An electron in a layer with an electric field and a Robin wall: local-energy bounds

In effective atomic units, H = −½ d²/dz² − 10z acts in the 1D continuum region 0 < z < 1, with ψ = 0 at z = 0 and ∂ψ/∂z = ½ψ at z = 1. The electric force is 10, towards the right wall. Bound E, the lowest level, from both sides.

Bounds, including intermediate ones, are rounded outwards (lower ones down, upper ones up). Gaps and shortfalls come from the printed numbers.

Since −10z ≥ −10, and the lowest level without it is at least 0.6792, E ≥ −9.321.

Put z = x and write ψ = f(x). On 0 < x < 1,
  Hf = [−f″ − 20x f]/2.
The boundary conditions are f(0) = 0 and f′(1) = ½f(1). If f > 0 inside, E lies between the extremes of the local energy e = Hf/f (Barta). For e to stay finite, f needs f″(0) = 0.

For f = a₀ + a₁x + a₂x² + a₃x³ that means a₀ = 0, a₂ = 0 and a₀ − a₁ − 3a₂ − 5a₃ = 0, so f = 5x − x³ = x(5 − x²). Then e = (3 − 50x + 10x³)/(5 − x²), which is least at x = 1 and greatest at x = 0, so −9.25 ≤ E ≤ 0.6.

Degree 4 allows:
  f = x(3 + 5x² − 4x³) = 3x + 5x³ − 4x⁴,
  f′ = 3 + 15x² − 16x³,
  f″ = 30x − 48x²,
  2·Hf = −30x − 12x² − 100x⁴ + 80x⁵,
  e = (−15 − 6x − 50x³ + 40x⁴)/(3 + 5x² − 4x³).
Expand both polynomials in x^j(1 − x)^(4 − j):
j | numerator | denominator | ratio
0 | −15 | 3 | −5.00
1 | −66 | 12 | −5.50
2 | −108 | 23 | −4.70
3 | −128 | 18 | −7.11
4 | −31 | 4 | −7.75
The denominators are positive, so f has no other zero and e is a weighted mean of the ratios. Rows 4 and 2, rounded outwards, prove −7.75 ≤ E ≤ −4.69.

Degree 8 does better:
  f = x(7 + 16x² − 11x³ + 8x⁴ − 8x⁵ − 3x⁶ + 3x⁷) = 7x + 16x³ − 11x⁴ + 8x⁵ − 8x⁶ − 3x⁷ + 3x⁸,
  f′ = 7 + 48x² − 44x³ + 40x⁴ − 48x⁵ − 21x⁶ + 24x⁷,
  f″ = 96x − 132x² + 160x³ − 240x⁴ − 126x⁵ + 168x⁶,
  2·Hf = −96x − 8x² − 160x³ − 80x⁴ + 346x⁵ − 328x⁶ + 160x⁷ + 60x⁸ − 60x⁹,
  e = (−48 − 4x − 80x² − 40x³ + 173x⁴ − 164x⁵ + 80x⁶ + 30x⁷ − 30x⁸)/(7 + 16x² − 11x³ + 8x⁴ − 8x⁵ − 3x⁶ + 3x⁷).
Expand both polynomials in x^j(1 − x)^(8 − j):
j | numerator | denominator | ratio
0 | −48 | 7 | −6.8571
1 | −388 | 56 | −6.9286
2 | −1452 | 212 | −6.8491
3 | −3292 | 477 | −6.9015
4 | −4727 | 683 | −6.9209
5 | −4300 | 626 | −6.8690
6 | −2402 | 347 | −6.9222
7 | −702 | 102 | −6.8824
8 | −83 | 12 | −6.9167
Rows 1 and 2, rounded outwards, prove −6.9286 ≤ E ≤ −6.8490. Subdivision sharpens that to −6.9167 ≤ E ≤ −6.8571, with e least at x = 1.

The next level is Δ ≈ 12.5 higher. Polynomials fitted to flatten e about a numerical solution's energy, checked exactly, give:
degree | lower | upper | gap/Δ | seconds
5 | −7.07 | −6.72 | 0.028 | 0.008
7 | −6.916 | −6.884 | 0.0026 | 0.01
9 | −6.9026 | −6.9007 | 1.5e-4 | 0.01
11 | −6.901649 | −6.901633 | 1.3e-6 | 0.02
14 | −6.901640855 | −6.901640815 | 3.2e-9 | 0.02

At E ≈ −6.902 the eigenfunction's series begins x + 2.30x³ − 1.67x⁴ + 1.59x⁵, and f/7 begins x + 2.29x³ − 1.57x⁴ + 1.14x⁵. The printed f of degree 8 has ⟨z⟩ ≈ 0.7846, against 0.7847 for the eigenfunction (both uncertified). Its bounds are 0.0048 Δ apart, while its mean energy is only 9.3e-8 Δ above E (from unrounded values). The comparison bound falls short of the best upper bound by 0.19 Δ (potential's minimum).

Local-energy bounds on the same level with ∂ψ/∂z = −σψ at z = 1:
σ | lower | upper
0 | −6.146 | −6.145
1 | −4.960 | −4.959
10 | −1.668 | −1.667
∞ (ψ = 0) | −0.283 | −0.282